A waveguide of width 3 with two bulges

x | 0 | 1 | 7 | 9 | 15 | 17
ceiling | 3 | 5 | 4 | 6 | 6 | 3
floor | 0 | 0 | 0 | 0 | 0 | 0

Two hard walls run straight between these heights, and level beyond them. Bound the eigenvalues λₙ of −∇² below the continuum.

Bounds are rounded outwards (lower ones down, upper ones up), and all levels with the potential V are rounded down. Gaps and percentages come from the printed numbers, and those over 300% keep two significant digits.

The continuum's edge is π²/9 = 1.096623. A cross-section of width w costs at least V = π²/w², so the lowest level of −f″ + Vf is a lower bound. Trial states f(x) times the local transverse ground state instead see W = V + (π²(a² + ab + b²)/3 + (a − b)²/4)/w², where a and b are the floor's and ceiling's slopes. So every level of −f″ + Wf is an upper bound (Born–Huang).

x | w | a, b | Ww²
0 to 1 | 3 to 5 | 0, 2 | 7π²/3 + 1 = 24.03
1 to 7 | 5 to 4 | 0, −1/6 | 109π²/108 + 1/144 = 9.968
7 to 9 | 4 to 6 | 0, 1 | 4π²/3 + 1/4 = 13.41
9 to 15 | 6 | 0, 0 | π² = 9.870
15 to 17 | 6 to 3 | 0, −3/2 | 7π²/4 + 9/16 = 17.83

At the energy edge − κ², the solution that decays on the left starts with f′/f = κ. By Sturm, a level lies lower exactly if f has a node or ends with f′/f < −κ. In unit steps, integrate with each step's least V at κ = 0.87, and with its largest W at κ = 0.83. The integration carries unrounded values.

to x | w there | least V | f′/f | largest W | f′/f
1 | 5 | 0.395 | 0.498 | 2.670 | 1.462
2 | 29/6 | 0.395 | 0.371 | 0.427 | 0.604
3 | 14/3 | 0.422 | 0.332 | 0.458 | 0.410
4 | 9/2 | 0.453 | 0.334 | 0.492 | 0.352
5 | 13/3 | 0.487 | 0.360 | 0.531 | 0.351
6 | 25/6 | 0.526 | 0.400 | 0.574 | 0.382
7 | 4 | 0.568 | 0.446 | 0.623 | 0.430
8 | 5 | 0.395 | 0.348 | 0.838 | 0.586
9 | 6 | 0.274 | 0.207 | 0.536 | 0.454
10 | 6 | 0.274 | 0.116 | 0.274 | 0.213
11 | 6 | 0.274 | 0.043 | 0.274 | 0.060
12 | 6 | 0.274 | −0.023 | 0.274 | −0.075
13 | 6 | 0.274 | −0.092 | 0.274 | −0.234
14 | 6 | 0.274 | −0.175 | 0.274 | −0.494
15 | 6 | 0.274 | −0.295 | 0.274 | −1.314
16 | 9/2 | 0.274 | −0.518 | 0.881 | node
17 | 3 | 0.487 | −0.747 | 1.982 | –

The first ends above −0.87 with no node, so no level is below 0.3397. The second has a node, so λ₁ ≤ 0.4078. These and finer steps give these levels, where with V only the first is a bound:

step | levels with V | with W
1 | 0.3407, 0.5036, 0.5925, 0.7971, 0.9940 | 0.3954, 0.6414, 0.7561, 1.0584
1/4 | 0.3501, 0.5301, 0.6181, 0.8374, 1.0315 | 0.3820, 0.6058, 0.7113, 0.9889
1/32 | 0.3532, 0.5387, 0.6271, 0.8511, 1.0447 | 0.3787, 0.5963, 0.7005, 0.9705

Cutting off a lead 1.5 widths down with a Robin wall of coefficient κ leaves a tail that costs at least its threshold minus κ². So λₙ is at least the smaller of that and the cut region's n-th level, which finite elements bound by Lehmann–Goerisch. The same functions, with tails that decay at the rate κ, give upper bounds. Binding is the edge minus the upper bound.

n | κ | lower | upper | binding/edge | gap/binding
1 | 0.851 | 0.372204 | 0.372206 | 66.1% | 0.00028%
2 | 0.7217 | 0.575529 | 0.575534 | 47.5% | 0.00096%
3 | 0.6485 | 0.675965 | 0.675968 | 38.4% | 0.00071%
4 | 0.4356 | 0.906791 | 0.906800 | 17.3% | 0.0047%
5 | 0.1022 | 1.086137 | 1.086162 | 0.95% | 0.24%

Neumann cuts at x = 0 and 17 leave level 6 at or above 1.258, so exactly five levels lie below the edge. Of the binding energies of the first five, in steps of 1/32, V gives 103%, 107%, 112%, 129% and 500%, and W gives 99%, 96%, 94%, 66% and nothing.